Borromean windows of AAABC and its parts, in hollow wells

Particles move in the three-dimensional continuum at zero total momentum, with H = Σkᵢpᵢ² + gΣxᵢⱼ v(rᵢⱼ), p = −i∇ and v(r) = −r² exp(−r). Here k = ħ²/2m is 1 for A, 1 for B and 1/2 for C, and x is 0 for AA, 1 for AB, 0.75 for AC and 0.75 for BC. Like particles are bosons. For AAB, AAC, ABC, AAAB, AAAC, AABC and AAABC, numbered as written, bound the critical g above which H has negative spectrum. Which can be bound while none of their parts is?

Bounds are rounded outwards (lower ones down, upper ones up), which can only narrow a proved window. The table's ratios come from the printed bounds, and are also rounded outwards.

Counting nodes at zero energy shows that p² + gv first binds at g₀ ∈ [0.21685, 0.21686]. So a pair binds at g₀(kᵢ + kⱼ)/x, which is in [0.4337, 0.4338] for AB, [0.4337, 0.4338] for AC and [0.4337, 0.4338] for BC.
If the kinetic energy T is at least Σaᵢⱼpᵢⱼ², with each pᵢⱼ conjugate to rᵢⱼ, then H ≥ 0 for g ≤ g₀ min(a/x). The naive shares (kᵢ + kⱼ)/(number of bodies − 1) drop each pair's overall motion, and Hall and Post's (kᵢ + kⱼ)(mᵢ + mⱼ)/Σm do not. Better still, take a simplex with squared edges Dᵢⱼ, put (Dⱼₗ − Dᵢₗ)/2Dᵢⱼ of each spectator's pₗ into pᵢⱼ, match T whenever pᵢ = −pⱼ and the rest vanish, and tune D until a is nearly proportional to x. Shares and their equations are exact rationals, used unrounded, and decimals of a/x are rounded down. In the other direction, a trial state has negative energy above g = ⟨T⟩/⟨−Σxv⟩.

AAB. For AB, the naive a/x = 1 gives 0.2168, and Hall and Post's 4/3 gives 0.2891. Edges D₁₂ = 38 and D₁₃ = 26 give p₁₂ = (p₁ − p₂)/2 and p₁₃ = (p₁ − p₃)/2 − (3/13)p₂. Matching needs
a₁₂ + (361/338) a₁₃ = 2
(1/4) a₁₂ + (725/676) a₁₃ = 2
so T = (4/363) p₁₂² + (676/363) (p₁₃² + p₂₃²). Now a/x ≥ 1.862, and nothing binds up to 0.4037. A Gaussian with ⟨r²⟩ ≈ (82.1, 56.1) has ⟨T⟩ ≤ 0.1498 and ⟨Σxv⟩ ≤ −0.2545, so its energy is negative from g = 0.5887.

AAC. For AC, the naive a/x = 1 gives 0.2168, and Hall and Post's 3/2 gives 0.3252. Edges D₁₂ = 43 and D₁₃ = 26 give p₁₂ = (p₁ − p₂)/2 and p₁₃ = (p₁ − p₃)/2 − (17/52)p₂. Matching needs
a₁₂ + 1.3676 a₁₃ ≈ 2
(1/4) a₁₂ + 1.0300 a₁₃ ≈ 1.5
so T ≈ 0.01236 p₁₂² + 1.453 (p₁₃² + p₂₃²). Now a/x ≥ 1.937, and nothing binds up to 0.4200. A Gaussian with ⟨r²⟩ ≈ (92.9, 56.1) has ⟨T⟩ ≤ 0.1170 and ⟨Σxv⟩ ≤ −0.1908, so its energy is negative from g = 0.6133.

ABC. For AB, AC and BC, the naive a/x = (1, 1, 1) gives 0.2168, and Hall and Post's (1, 3/2, 3/2) gives 0.2168. Edges D₁₂ = 29, D₁₃ = 25 and D₂₃ = 25 give p₁₂ = (p₁ − p₂)/2, p₁₃ = (p₁ − p₃)/2 − (2/25)p₂ and p₂₃ = (p₂ − p₃)/2 − (2/25)p₁. Matching needs
a₁₂ + 0.3364 a₁₃ + 0.3364 a₂₃ = 2
(1/4) a₁₂ + a₁₃ + 0.1764 a₂₃ = 1.5
(1/4) a₁₂ + 0.1764 a₁₃ + a₂₃ = 1.5
so T ≈ 1.333 p₁₂² + 0.9919 p₁₃² + 0.9919 p₂₃². Now a/x ≥ (1.332, 1.322, 1.322), and nothing binds up to 0.2866. A Gaussian with ⟨r²⟩ ≈ (61.0, 53.4, 53.4) has ⟨T⟩ ≤ 0.1328 and ⟨Σxv⟩ ≤ −0.3170, so its energy is negative from g = 0.4190.

AAAB. For AB, the naive a/x = 2/3 gives 0.1445, and Hall and Post's 1 gives 0.2168. Edges D₁₂ = 136 and D₁₄ = 91 give p₁₂ = (p₁ − p₂)/2 and p₁₄ = (p₁ − p₄)/2 − (45/182)(p₂ + p₃). Matching needs
(3/2) a₁₂ + 1.1168 a₁₄ ≈ 2
(1/2) a₁₂ + 1.1278 a₁₄ ≈ 2
so T ≈ 0.01939 (p₁₂² + p₁₃² + p₂₃²) + 1.765 (p₁₄² + p₂₄² + p₃₄²). Now a/x ≥ 1.764, and nothing binds up to 0.3825. A Gaussian with ⟨r²⟩ ≈ (84.1, 56.1) has ⟨T⟩ ≤ 0.2141 and ⟨Σxv⟩ ≤ −0.3818, so its energy is negative from g = 0.5608.

AAAC. For AC, the naive a/x = 2/3 gives 0.1445, and Hall and Post's 6/5 gives 0.2602. Edges D₁₂ = 67 and D₁₄ = 40 give p₁₂ = (p₁ − p₂)/2 and p₁₄ = (p₁ − p₄)/2 − (27/80)(p₂ + p₃). Matching needs
(3/2) a₁₂ + 1.4028 a₁₄ ≈ 2
(1/2) a₁₂ + 1.0528 a₁₄ ≈ 1.5
so T ≈ 0.001602 (p₁₂² + p₁₃² + p₂₃²) + 1.424 (p₁₄² + p₂₄² + p₃₄²). Now a/x ≥ 1.898, and nothing binds up to 0.4115. A Gaussian with ⟨r²⟩ ≈ (93.9, 56.1) has ⟨T⟩ ≤ 0.1716 and ⟨Σxv⟩ ≤ −0.2863, so its energy is negative from g = 0.5994.

AABC. For AB, AC and BC, the naive a/x = (2/3, 2/3, 2/3) gives 0.1445, and Hall and Post's (4/5, 6/5, 6/5) gives 0.1734. Edges D₁₂ = 113, D₁₃ = 86, D₁₄ = 76 and D₃₄ = 62 give p₁₂ = (p₁ − p₂)/2, p₁₃ = (p₁ − p₃)/2 − (27/172)p₂ − (7/86)p₄, p₁₄ = (p₁ − p₄)/2 − (37/152)p₂ − (3/19)p₃ and p₃₄ = (p₃ − p₄)/2 − (5/62)(p₁ + p₂). Matching needs
a₁₂ + 0.8632 a₁₃ + 1.1053 a₁₄ ≈ 2
(1/4) a₁₂ + 1.1177 a₁₃ + 0.4401 a₁₄ + 0.3371 a₃₄ ≈ 2
(1/4) a₁₂ + 0.3437 a₁₃ + 1.0658 a₁₄ + 0.1759 a₃₄ ≈ 1.5
0.3505 a₁₃ + 0.2341 a₁₄ + a₃₄ ≈ 1.5
so T ≈ 0.01453 p₁₂² + 1.173 (p₁₃² + p₂₃²) + 0.8799 (p₁₄² + p₂₄²) + 0.8828 p₃₄². Now a/x ≥ (1.173, 1.173, 1.177), and nothing binds up to 0.2543. A Gaussian with ⟨r²⟩ ≈ (81.7, 62.2, 55.5, 46.7) has ⟨T⟩ ≤ 0.1992 and ⟨Σxv⟩ ≤ −0.5355, so its energy is negative from g = 0.3720.

AAABC. For AB, AC and BC, the naive a/x = (1/2, 1/2, 1/2) gives 0.1084, and Hall and Post's (2/3, 1, 1) gives 0.1445. Edges D₁₂ = 107, D₁₄ = 78, D₁₅ = 70 and D₄₅ = 50 give p₁₂ = (p₁ − p₂)/2, p₁₄ = (p₁ − p₄)/2 − (29/156)(p₂ + p₃) − (5/39)p₅, p₁₅ = (p₁ − p₅)/2 − (37/140)(p₂ + p₃) − (1/5)p₄ and p₄₅ = (p₄ − p₅)/2 − (2/25)(p₁ + p₂ + p₃). Matching needs
(3/2) a₁₂ + 0.9409 a₁₄ + 1.1683 a₁₅ ≈ 2
(1/2) a₁₂ + 1.1973 a₁₄ + 0.4983 a₁₅ + 0.3364 a₄₅ ≈ 2
(1/2) a₁₂ + 0.4013 a₁₄ + 1.1111 a₁₅ + 0.1764 a₄₅ ≈ 1.5
0.4147 a₁₄ + 0.27 a₁₅ + a₄₅ ≈ 1.5
so T ≈ 0.008450 (p₁₂² + p₁₃² + p₂₃²) + 1.094 (p₁₄² + p₂₄² + p₃₄²) + 0.8202 (p₁₅² + p₂₅² + p₃₅²) + 0.8250 p₄₅². Now a/x ≥ (1.093, 1.093, 1.099), and nothing binds up to 0.2370. A Gaussian with ⟨r²⟩ ≈ (85.1, 62.4, 56.3, 42.2) has ⟨T⟩ ≤ 0.2614 and ⟨Σxv⟩ ≤ −0.7523, so its energy is negative from g = 0.3475.

Sums of correlated Gaussians (their number and time in brackets) give upper bounds. A cluster also has negative spectrum once any part of it does, which gives the better upper bound 0.4338 for AAC (from AC). The last column is the critical g relative to the g at which one of the cluster's pairs first binds, so it is at most 1.
cluster | critical g ≥ | ≤, small basis | ≤, large basis | ratio
AAB | 0.4037 | 0.4349 (8, 0.2 s) | 0.4306 (32, 1.5 s) | [0.930, 0.993]
AAC | 0.4200 | 0.4346 (8, 0.2 s) | 0.4340 (32, 2.0 s) | [0.968, 1.000]
ABC | 0.2866 | 0.3466 (8, 0.2 s) | 0.3429 (32, 1.3 s) | [0.660, 0.791]
AAAB | 0.3825 | 0.4311 (6, 0.3 s) | 0.4247 (28, 3.9 s) | [0.881, 0.980]
AAAC | 0.4115 | 0.4403 (6, 0.3 s) | 0.4334 (28, 5.2 s) | [0.948, 1.000]
AABC | 0.2543 | 0.3162 (10, 0.4 s) | 0.3142 (48, 8.3 s) | [0.586, 0.725]
AAABC | 0.2370 | 0.3001 (6, 0.7 s) | 0.2971 (28, 12 s) | [0.546, 0.686]
AAB is bound with no bound part for 0.4306 < g ≤ 0.4337. For AAC no window below the pair's 0.4337 is proved. ABC is bound with no bound part for 0.3429 < g ≤ 0.4337. AAAB has negative spectrum before any pair does, but AAB is only excluded up to 0.4037, so which of them binds first is undecided. AAAC has negative spectrum before any pair does, but AAC is only excluded up to 0.4200, so which of them binds first is undecided. AABC has negative spectrum before any pair does, but ABC is only excluded up to 0.2866, so which of them binds first is undecided. AAABC has negative spectrum before any pair does, but AABC is only excluded up to 0.2543, so which of them binds first is undecided.